Order of two Bloch levels at Γ in a hexagonal lattice with space group P31m

A particle in the infinite continuum has H = −∇² + V, with

V = C₁ + 0.8 C₂
C₁ = [cos x + cos y + cos(x − y)] sin z
C₂ = cos(2x − y + z) + cos(x − 2y − z) + cos(x + y − z)

The coordinates are the phases bᵢ·r of the cell's reciprocal basis, so ∇² = ∂x² + ∂x∂y + ∂y² + 0.5∂z², with energies in units of ħ²b₁²/2m. Reciprocal vectors G = (h, j, l) have integer entries, and |G|² = h² + hj + j² + 0.5l².

At Bloch vector k = (0, 0, 0), sector A is odd under (x, y, z) → (−x, −x + y, z) and (y, x, z). Sector B is even under (−x, −x + y, z) and (−x + y, −x, z). Bound their lowest levels, E_A and E_B, and Δ = E_B − E_A.

Bounds are rounded outwards (lower ones down, upper ones up), and each term in a sum's upper bound is rounded up. Percentages and bounds on Δ come from the printed numbers.

Term by term V ≥ −(1×3 + 0.8×3) = −5.4, and subdividing the cell proves V ≥ v = −3.85.

Sector A has symmetrized waves of kinetic energy 1, 1.5, 1.5, …, of which six are needed.

function | kinetic energy t | mean square
f₁ = sin x − sin y − sin(x − y) | 1 | 3/2
f₂ = [sin x − sin y − sin(x − y)] sin z | 1.5 | 3/4
f₃ = [sin x − sin y − sin(x − y)] cos z | 1.5 | 3/4
f₄ = [sin 2x − sin 2y − sin(2x − 2y)] sin z | 4.5 | 3/4
f₅ = [sin 2x − sin 2y − sin(2x − 2y)] cos z | 4.5 | 3/4
f₆ = sin(3x − 2y + z) − sin(3x − y + z) + sin(2x − 3y − z) − sin(2x + y − z) − sin(x − 3y − z) + sin(x + 2y − z) | 7.5 | 3

C₁f₁ = −f₂ + (1/2) f₄
C₂f₁ = f₃ − f₅ − (1/2) f₆
Vf₁ = −f₂ + 0.8 f₃ + 0.5 f₄ − 0.8 f₅ − 0.4 f₆

So f₁ has energy θ = 1, and squared couplings (after normalization) w₂ = 1²/2 = 0.5, w₃ = 0.8²/2 = 0.32, w₄ = 0.5²/2 = 0.125, w₅ = 0.8²/2 = 0.32 and w₆ = 0.4²×2 = 0.32. Orthogonal to f₁, H ≥ t + v ≥ 1.5 − 3.85 = −2.35. By the Schur complement, any E below −2.35 with Σ w/(t + v − E) ≤ θ − E is a lower bound. At E = −2.6 the sum is 0.82/0.25 + 0.445/3.25 + 0.32/6.25 ≤ 3.280 + 0.137 + 0.052 = 3.469, and θ − E = 3.6, so E_A ≥ −2.6. Temple's inequality gives nothing from f₁, since −2.35, the bound on the sector's second level, doesn't exceed θ. V averages 0 in f₂, so f₁ + u f₂ has energy (1 − u + 0.75 u²)/(1 + 0.5 u²), and u = 1 gives E_A ≤ 0.50.

Sector B starts at t = 0, 0.5, 0.5, …, of which three are needed.

function | t | mean square
g₁ = 1 | 0 | 1
g₂ = [cos x + cos y + cos(x − y)] sin z | 1.5 | 3/4
g₃ = cos(2x − y + z) + cos(x − 2y − z) + cos(x + y − z) | 3.5 | 3/2

C₁g₁ = g₂
C₂g₁ = g₃
Vg₁ = g₂ + 0.8 g₃

Here θ = 0, and w₂ = 1²×(3/4) = 0.75 and w₃ = 0.8²×(3/2) = 0.96. E must stay below 0.5 − 3.85 = −3.35. At E = −3.36 the sum is 0.75/1.01 + 0.96/3.01 ≤ 0.743 + 0.319 = 1.062, and θ − E = 3.36, so E_B ≥ −3.36. Temple fails, as −3.35 ≤ θ. V averages 0 in g₂, so g₁ + u g₂ has energy (1.5 u + 1.125 u²)/(1 + 0.75 u²), and u = −0.53 gives E_B ≤ −0.39.

So far −3.86 ≤ Δ ≤ 2.21, which leaves the order open. Now let P project on a sector's n functions of least kinetic energy, listed above or not. Ritz's upper bound ignores the rest. Schur's lower bound keeps the couplings to them, but lowers V to −3.85 among them. Aronszajn's lowers W = V + 3.85 ≥ 0 to WP(PWP)⁻¹PW, and also bounds the second level, which Temple's inequality needs.

sector | n | Ritz (upper) | Schur | Aronszajn | Temple | (upper − best lower)/splitting | time
A | 1 | 1.00 | −2.60 | −2.38 | no bound | 330% | 4 ms
A | 3 | 0.32 | −1.10 | −0.96 | no bound | 125% | 4 ms
A | 8 | 0.14 | −0.01 | 0.00 | −0.46 | 14% | 5 ms
A | 18 | 0.079 | 0.058 | 0.059 | −0.030 | 2.0% | 6 ms
A | 47 | 0.06698 | 0.06625 | 0.06626 | 0.05871 | 0.070% | 11 ms
A | 104 | 0.066427 | 0.066413 | 0.066413 | 0.066180 | 0.0014% | 30 ms
B | 1 | 0.00 | −3.36 | −3.36 | no bound | 328% | 5 ms
B | 3 | 0.00 | −3.10 | −2.88 | no bound | 281% | 5 ms
B | 8 | −0.59 | −1.78 | −1.48 | no bound | 87% | 6 ms
B | 21 | −0.88 | −1.05 | −1.02 | −2.31 | 14% | 7 ms
B | 50 | −0.9542 | −0.9609 | −0.9604 | −1.0647 | 0.60% | 12 ms
B | 113 | −0.958868 | −0.958953 | −0.958951 | −0.961813 | 0.0081% | 30 ms
B | 258 | −0.95893942 | −0.95893961 | −0.95893961 | −0.95895019 | 1.9×10⁻⁵% | 0.1 s

Hence −1.02536661 ≤ Δ ≤ −1.02535242, and B is lower. Among all the levels at this k (uncertified), E_A is band 4 and E_B is band 1.

First-order perturbation theory gives Δ = −1. Second order gives 1 − 0.82/0.5 − 0.445/3.5 − 0.32/6.5 ≈ −0.816 for A, which is provably too low, by about 86% of |Δ|. For B it gives 0 − 0.75/1.5 − 0.96/3.5 ≈ −0.774, which is provably too high, by about 18% of |Δ|.

Against E_B ≈ −0.959, at n = 8 the Ritz value, −0.590, is 0.369 too high and the Schur bound, −1.778, is 0.819 too low. The omitted part of the state has mean kinetic energy 3.8 and mean potential −1.2 (uncertified), where the bound assumes −3.85. Giving every omitted function the least of their kinetic energies, 3, makes the Schur bound −1.990, which multiplies its error by 1.3. Using the floor −5.4 instead makes the Schur bound −2.918, which multiplies its error by 2.4.